Ground-state bootstrap of a tetrahedron of double wells

On the whole of ℝ⁴, with ħ = 1, H = ½(p_x² + p_y² + p_z² + p_w²) + V and
  V = −2(x² + y² + z² + w²) + (x⁴ + y⁴ + z⁴ + w⁴) + (xw + xy + yw + yz) + 0.25[(x − z)⁴ + (z − w)⁴] + 0.1x².
Bound the ground energy E₀ on both sides.

Bounds, including derived ones, are rounded outwards (lower ones down, upper ones up). Widths and growth factors come from the printed numbers.

Expanded, V = 1.25x⁴ − x³z + 1.5x²z² − xz³ + y⁴ + 1.5z⁴ − z³w + 1.5z²w² − zw³ + 1.25w⁴ − 1.9x² + xy + xw − 2y² + yz + yw − 2z² − 2w². The ground state is invariant under (x, y, z, w) → (−x, −y, −z, −w). The partial derivatives of V are
  V_x = 5x³ − 3x²z + 3xz² − z³ − 3.8x + y + w
  V_y = 4y³ + x − 4y + z + w
  V_z = −x³ + 3x²z − 3xz² + 6z³ − 3z²w + 3zw² − w³ + y − 4z
  V_w = −z³ + 3z²w − 3zw² + 5w³ + x + y − 4w
Stationarity, ⟨[H, O]⟩ = 0, gives
  O = xp_x: ⟨p_x²⟩ = 5⟨x⁴⟩ − 3⟨x³z⟩ + 3⟨x²z²⟩ − ⟨xz³⟩ − 3.8⟨x²⟩ + ⟨xy⟩ + ⟨xw⟩
  O = yp_y: ⟨p_y²⟩ = 4⟨y⁴⟩ + ⟨xy⟩ − 4⟨y²⟩ + ⟨yz⟩ + ⟨yw⟩
  O = zp_z: ⟨p_z²⟩ = −⟨x³z⟩ + 3⟨x²z²⟩ − 3⟨xz³⟩ + 6⟨z⁴⟩ − 3⟨z³w⟩ + 3⟨z²w²⟩ − ⟨zw³⟩ + ⟨yz⟩ − 4⟨z²⟩
  O = wp_w: ⟨p_w²⟩ = −⟨z³w⟩ + 3⟨z²w²⟩ − 3⟨zw³⟩ + 5⟨w⁴⟩ + ⟨xw⟩ + ⟨yw⟩ − 4⟨w²⟩
  O = xp_y − yp_x: −5⟨x³y⟩ + 3⟨x²yz⟩ + 4⟨xy³⟩ − 3⟨xyz²⟩ + ⟨yz³⟩ + ⟨x²⟩ − 0.2⟨xy⟩ + ⟨xz⟩ + ⟨xw⟩ − ⟨y²⟩ − ⟨yw⟩ = 0
  O = xp_z − zp_x: −⟨x⁴⟩ − 2⟨x³z⟩ + 3⟨xz³⟩ − 3⟨xz²w⟩ + 3⟨xzw²⟩ − ⟨xw³⟩ + ⟨z⁴⟩ + ⟨xy⟩ − 0.2⟨xz⟩ − ⟨yz⟩ − ⟨zw⟩ = 0
So E₀ = ⟨ε⟩, with ε = 3.75x⁴ − 3x³z + 4.5x²z² − 3xz³ + 3y⁴ + 4.5z⁴ − 3z³w + 4.5z²w² − 3zw³ + 3.75w⁴ − 3.8x² + 2xy + 2xw − 4y² + 2yz + 2yw − 4z² − 4w².

Every state has ⟨O†O⟩ ≥ 0, and the ground state also has ⟨O†[H, O]⟩ ≥ 0, as O cannot lower its energy. For O = ∂_x + W, with a polynomial W, these are ⟨P⟩ ≥ 0 and ⟨N⟩ ≥ 0, where
  P = xV_x + W² − W_x, N = ½V_xx − 2WV_x + 0.5|∇W|², and likewise in the other variables.

From below:
  O = ∂_x + 1.3x + 0.5y − 0.6z + 0.1w: P₁ = 5x⁴ − 3x³z + 3x²z² − xz³ − 2.11x² + 2.3xy − 1.56xz + 1.26xw + 0.25y² − 0.6yz + 0.1yw + 0.36z² − 0.12zw + 0.01w² − 1.3
  O = ∂_y + 0.5x + 1.2y + 0.5z + 0.5w: P₂ = 4y⁴ + 0.25x² + 2.2xy + 0.5xz + 0.5xw − 2.56y² + 2.2yz + 2.2yw + 0.25z² + 0.5zw + 0.25w² − 1.2
  O = ∂_z − 0.6x + 0.5y + 1.8z − 0.6w: P₃ = −x³z + 3x²z² − 3xz³ + 6z⁴ − 3z³w + 3z²w² − zw³ + 0.36x² − 0.6xy − 2.16xz + 0.72xw + 0.25y² + 2.8yz − 0.6yw − 0.76z² − 2.16zw + 0.36w² − 1.8
  O = ∂_w + 0.1x + 0.5y − 0.6z + 1.3w: P₄ = −z³w + 3z²w² − 3zw³ + 5w⁴ + 0.01x² + 0.1xy − 0.12xz + 1.26xw + 0.25y² − 0.6yz + 2.3yw + 0.36z² − 1.56zw − 2.31w² − 1.3
  ε − 0.5P₁ − 0.5P₂ − 0.5P₃ − 0.5P₄ = 1.25x⁴ − x³z + 1.5x²z² − xz³ + y⁴ + 1.5z⁴ − z³w + 1.5z²w² − zw³ + 1.25w⁴ − 3.055x² + 1.67xz + 0.13xw − 3.095y² + 0.1yz − 4.105z² + 1.67zw − 3.155w² + 2.8
This is −4 plus a sum of squares, whose exact Gram matrix has size 9.
Hence E₀ ≥ −4.

From above:
  O = ∂_x + 2.3x + 0.2y − 0.1z + 0.3w: N₅ = −23x⁴ − 2x³y + 14.8x³z − 3x³w + 1.2x²yz − 14.4x²z² + 1.8x²zw − 1.2xyz² + 5.2xz³ − 1.8xz²w + 0.4yz³ − 0.2z⁴ + 0.6z³w + 24.98x² − 3.08xy − 3.76xz − 2.32xw − 0.4y² + 0.2yz − yw + 1.5z² + 0.2zw − 0.6w² + 0.815
  O = ∂_y + 0.2x + 2y + 0.1z + 0.2w: N₆ = −1.6xy³ − 16y⁴ − 0.8y³z − 1.6y³w − 0.4x² − 2.4xy − 0.6xz − 0.8xw + 22y² − 3.2yz − 2.4yw − 0.2z² − 0.6zw − 0.4w² + 0.045
  O = ∂_z − 0.1x + 0.1y + 2.5z − 0.1w: N₇ = −0.2x⁴ + 0.2x³y + 5.6x³z − 0.2x³w − 0.6x²yz − 15.6x²z² + 0.6x²zw + 0.6xyz² + 16.2xz³ − 1.2xz²w + 0.6xzw² − 0.2xw³ − 1.2yz³ + 0.6yz²w − 0.6yzw² + 0.2yw³ − 30z⁴ + 16.2z³w − 15.6z²w² + 5.6zw³ − 0.2w⁴ + 1.5x² + 0.2xy − 3.8xz − 0.2y² − 4.2yz + 0.2yw + 29z² − 3.8zw + 1.5w² + 1.14
  O = ∂_w + 0.3x + 0.2y − 0.1z + 2.3w: N₈ = 0.6xz³ − 1.8xz²w + 1.8xzw² − 3xw³ + 0.4yz³ − 1.2yz²w + 1.2yzw² − 2yw³ − 0.2z⁴ + 5.2z³w − 14.4z²w² + 14.8zw³ − 23w⁴ − 0.6x² − xy + 0.2xz − 2.2xw − 0.4y² + 0.2yz − 3yw + 1.5z² − 3.8zw + 25.9w² + 0.715
  −ε − 0.203N₅ − 0.212N₆ − 0.184N₇ − 0.199N₈ = 0.9558x⁴ + 0.3692x³y − 1.0348x³z + 0.6458x³w − 0.1332x²yz + 1.2936x²z² − 0.4758x²zw + 0.3392xy³ + 0.1332xyz² − 1.1558xz³ + 0.9444xz²w − 0.4686xzw² + 0.6338xw³ + 0.392y⁴ + 0.1696y³z + 0.3392y³w + 0.06yz³ + 0.1284yz²w − 0.1284yzw² + 0.3612yw³ + 1.1004z⁴ − 1.1374z³w + 1.236z²w² − 0.9756zw³ + 0.8638w⁴ − 1.34274x² − 0.70376xy + 1.54988xz − 0.92164xw − 0.4664y² − 0.6292yz − 0.728yw − 1.8966z² + 1.542zw − 1.2235w² − 0.52703
This is −2.3 plus a sum of squares, whose exact Gram matrix has size 11.
Hence E₀ ≤ 2.3.

Give weight 1 to x, y, z and w and weight 2 to each momentum. Both conditions, for all O up to a total weight, and stationarity, for products of two such O, form a semidefinite program in the moments. Its least and greatest ⟨H⟩ bound E₀, and its duals are checked exactly. The width between the bounds is relative to the zero-point energy, E₀ − min V ≈ 5.83.

constraints | free moments | lower | upper | width | seconds
⟨V⟩ with position moments only | 45 | −6.4274 | none | — | 0.04
weight 2, without ⟨O†[H, O]⟩ ≥ 0 | 39 | −3.71 | none | — | 0.05
weight 2 (19 operators) | 39 | −3.71 | 1.81 | 0.95 | 0.09
weight 3 (55 operators) | 143 | −0.79 | 0.61 | 0.24 | 2

Trial states give E₀ ≤ −0.47 (Hartree product) and E₀ ≤ −0.60 (26 oscillator states a variable).

With constraints left out at weight 3, each bound's distance from the opposite end of the best interval, [−0.79, −0.60], grows by the factor in brackets:

restriction | lower | upper
momenta appear in no product | −1.07 (×2.5) | 1.34 (×1.5)
⟨O†O⟩ only to weight 2 | −3.71 (×16) | 1.75 (×1.8)
no O of weight 3 acts on y | −1.82 (×6.4) | 0.66 (×1.0)

The same constraints bound other means. The further columns are uncertified.

mean of | certified at weight 3 | a loose optimum at weight 2, without ⟨O†[H, O]⟩ ≥ 0 | Hartree product state
x² | [0.39, 0.81] | 1.002 | 0.71
y² | [0.50, 1.30] | 1.57 | 1.23
z² | [0.34, 0.93] | 1.06 | 0.87
w² | [0.40, 0.86] | 1.05 | 0.76
xy | [−0.79, −0.03] | −0.93 | −0.71
zw | [0.04, 0.68] | 0.79 | 0.60
yw | [−0.83, −0.02] | −0.96 | −0.75
x⁴ | [0.47, 1.12] | 1.027 | 0.96
p_x² | [0.72, 1.31] | 0.64 | 1.14

The loose optimum has ⟨x⁴⟩/⟨x²⟩² = 1.02, while the true ratio is in [0.7, 7.4]. The covariance of x and y is in [−0.79, −0.03], so they are anticorrelated. The variance of w is at least 0.4, so the dipole sum rule makes its polarizability at least 4 × 0.4² ≥ 0.640.